Charge transfer with five strictly correlated electrons on 10 sites of a diamond lattice

A finite lattice model has five electrons, at most one per site. With coordinates in units of 1/√3, the sites are A (2,2,0), B (3,1,1), C (1,3,1), D (2,0,2), E (0,2,2), F (1,1,3), G (0,0,4), H (3,1,5), J (1,3,5), K (2,0,6). The Coulomb pair energy 60/r is rounded to w = 60, 37, 31, 26, 24, 21, 20, 18, 16 at squared distances r² = 1, 8/3, 11/3, 16/3, 19/3, 8, 9, 35/3, 40/3. For 0 ≤ x ≤ 0.7 the mean occupations are ρ = A 0.3, B 0.4, C 0.3, D 0.3 + x, E 0.4, F 0.5, G 0.4, H 0.9, J 0.5, K 1 − x. A plan is a mixture of configurations (lists of occupied sites) with these means, and V(x) is the least mean repulsion of any plan.

The pair energies are
   B  C  D  E  F  G  H  J  K
A 60 60 37 37 31 21 20 20 16
B    37 60 31 37 24 26 21 20
C       31 60 37 24 21 26 18
D          37 60 37 31 24 26
E             60 37 24 31 21
F                60 37 37 31
G                   31 31 37
H                      37 60
J                         31

Lower bounds. For a potential u on the sites, let c be the least of repulsion minus summed u over the 252 configurations. Averaging over a plan gives V(x) ≥ c + Σ u_i ρ_i(x), a line of slope u_D − u_K. Each u below is optimal at the stated x, and a configuration that attains c is in brackets.
1. At x = 0, u = (0, 10, 8, 38, 31, 67, 31, 45, 14, 37) has c = 313 − 156 = 157 (ADFJK) and Σuρ = 160.6 + x, so V ≥ 317.6 + x.
2. At x = 0.7, u = (0, 27, 4, 55, 27, 66, 21, 40, 5, 19) has c = 309 − 141 = 168 (ADEHK) and Σuρ = 138.2 + 36x, so V ≥ 306.2 + 36x.
3. Lines 1 and 2 cross at x ≈ 0.33, where u = (0, 27, 4, 55, 27, 66, 30, 48, 13, 36) has c = 309 − 166 = 143 (ADEHK) and Σuρ = 170 + 19x, so V ≥ 313 + 19x.
4. Lines 1 and 3 cross at x ≈ 0.26, where u = (0, 13, 4, 41, 27, 66, 30, 48, 13, 36) has c = 309 − 152 = 157 (ADEHK) and Σuρ = 160.2 + 5x, so V ≥ 317.2 + 5x.

Upper bounds. At both ends, and wherever the highest line changes, a plan attains it:
x = 0: 0.3 AFHJK + 0.2 BEGHK + 0.1 BCFHK + 0.1 BEFHK + 0.1 CDGHK + 0.1 CDGJK + 0.1 DEHJK costs 0.3·320 + 0.2·311 + 0.1·324 + 0.1·347 + 0.1·316 + 0.1·285 + 0.1·322 = 317.6.
Lines 1 and 4, x = 0.4/4 = 0.1: 0.2 AFHJK + 0.2 BEGHK + 0.1 ADFJK + 0.1 BCFHK + 0.1 BEFHK + 0.1 CDGHJ + 0.1 CDGHK + 0.1 DEHJK costs 0.2·320 + 0.2·311 + 0.1·313 + 0.1·324 + 0.1·347 + 0.1·293 + 0.1·316 + 0.1·322 = 317.7.
Lines 4 and 3, x = 4.2/14 = 0.3: 0.3 BEFHK + 0.2 ADGHJ + 0.1 ADFJK + 0.1 BCFHK + 0.1 CDGHJ + 0.1 CDGHK + 0.1 DEHJK costs 0.3·347 + 0.2·289 + 0.1·313 + 0.1·324 + 0.1·293 + 0.1·316 + 0.1·322 = 318.7.
Lines 3 and 2, x = 6.8/17 = 0.4: 0.3 BEFHK + 0.2 ADGHJ + 0.2 CDGHJ + 0.1 ADFJK + 0.1 BDEHK + 0.1 CDFHK costs 0.3·347 + 0.2·289 + 0.2·293 + 0.1·313 + 0.1·336 + 0.1·352 = 320.6.
x = 0.7: 0.3 BDEGH + 0.2 ADFHJ + 0.2 CDFHK + 0.1 ADFJK + 0.1 BDEHJ + 0.1 CDGHJ costs 0.3·338 + 0.2·334 + 0.2·352 + 0.1·313 + 0.1·322 + 0.1·293 = 331.4.
Mixing neighbouring plans attains it in between, so V is exact throughout. Its greatest sag below its end-to-end chord is 4.89, and relative to that the largest gap was 26% with 2 lines and 13% with 3.

At a kink two potentials are optimal, so their difference stops a combination of counts n from fluctuating:
x | slope | in every optimal plan
0.1 | 1 → 5 | 4n(BDH) + n(A) − 3n(CE) = 5, and also n(ABDH) = 2
0.3 | 5 → 19 | n(BD) = 1
0.4 | 19 → 36 | 17n(K) + 9n(G) + 8n(HJ) = 25, and also n(GK) = 1
For any bias b between 19 and 36, V(x) − bx is least at x = 0.4.